Consistent marginals for a spin-½ Heisenberg strip with five sites, one square and four heptagons per cell

Each cell n ∈ ℤ has spins aₙ, bₙ, cₙ, dₙ and fₙ of length ½ (ħ = 1), and

H = Σₙ [aₙ·bₙ + cₙ·dₙ + aₙ·dₙ + bₙ·cₙ + bₙ·fₙ + fₙ·cₙ₊₁ + dₙ·aₙ₊₁].

Bound the ground-state energy per cell, e, by requiring a cluster's density matrix to look translation invariant.

Gaps and percentages come from the printed, rounded numbers.

On the consecutive sites d₁, f₁, a₂, b₂, c₂, d₂, f₂ (written d₁…f₂), sharing each term equally among its copies gives

K = a₂·b₂ + c₂·d₂ + a₂·d₂ + b₂·c₂ + b₂·f₂ + f₁·c₂ + d₁·a₂,

whose translates add up to H. The sectors of K begin at −2.9432 for total spin ½ (14 multiplets), −2.368 for 3/2 (14), −0.765 for 5/2 (6) and 1.75 for 7/2 (1). So e ≥ −2.944 (bounds are verified and rounded outwards). Averaged over translations, the true state has the same reduced density matrix (marginal) on d₁f₁ and d₂f₂, and minimizing ⟨K⟩ under that condition raises the bound to −2.766. To see what matters, each row below requires one more operator to have the same mean on all its copies in the cluster. Each was picked for its gain and simplicity, from up to 13 tried at that step.

operator | copies' means in the previous optimal density matrix | e ≥ | part of the full gain so far
dₙ·fₙ | 0.17, −0.23 | −2.766 | 100%

The multipliers of these conditions add terms that cancel between translates. Rounded, they give the certificate

K′ = a₂·b₂ + c₂·d₂ + a₂·d₂ + b₂·c₂ + b₂·f₂ + f₁·c₂ + d₁·a₂ + 0.7 d₁·f₁ − 0.7 d₂·f₂.

The sectors of K′ begin at −2.766 for total spin ½, −2.315 for 3/2, −0.706 for 5/2 and 1.75 for 7/2. So e ≥ −2.766.

Matrix-product states of bond dimension χ give e ≤ −1.981 (χ = 2), −2.369 (χ = 4), −2.482 (χ = 8), −2.499 (χ = 16) and −2.501 (χ = 32). The best product state found has −1.511, so the correlation energy is about 0.990. The table's three lower bounds impose no condition, equal means for the terms of H, and equal marginals. The gap from the third to −2.501 is given relative to the correlation energy.

best cluster tried of each length | states | no condition | terms of H | marginals | gap | time
d₁…f₂ | 128 | −2.944 | −2.944 | −2.766 | 27% | 0.1 s
d₁…a₃ | 256 | −2.914 | −2.914 | −2.751 | 25% | 0.07 s
a₁…d₂ | 512 | −2.708 | −2.697 | −2.613 | 11% | 0.3 s
a₁…f₂ | 1024 | −2.862 | −2.674 | −2.612 | 11% | 0.5 s
a₁…a₃ | 2048 | −2.879 | −2.645 | −2.563 | 6.3% | 1 s
d₁…f₃ | 4096 | −2.734 | −2.611 | −2.549 | 4.8% | 6 s

Hence −2.549 ≤ e ≤ −2.501. The lower bound comes from the marginals on d₁…f₃, by a separate certificate that is not printed. On d₁…f₃, operators outside H close 56% of the gap left at −2.611.

uncertified mean | optimum on 7 spins | on 12 | trial state
aₙ·bₙ | −0.202 | −0.338 | −0.348
cₙ·dₙ | −0.331 | −0.347 | −0.348
aₙ·dₙ | −0.331 | −0.439 | −0.520
bₙ·cₙ | −0.202 | −0.358 | −0.381
bₙ·fₙ | −0.629 | −0.408 | −0.373
fₙ·cₙ₊₁ | −0.536 | −0.388 | −0.373
dₙ·aₙ₊₁ | −0.536 | −0.270 | −0.159
dₙ·fₙ | −0.020 | −0.093 | −0.104

The optimum has entropy 1.50 bits on d₁…f₂ but 2.00 on d₁f₁, a drop that no translation-invariant state can have. On d₁…f₃ the drop is 0.93 bits.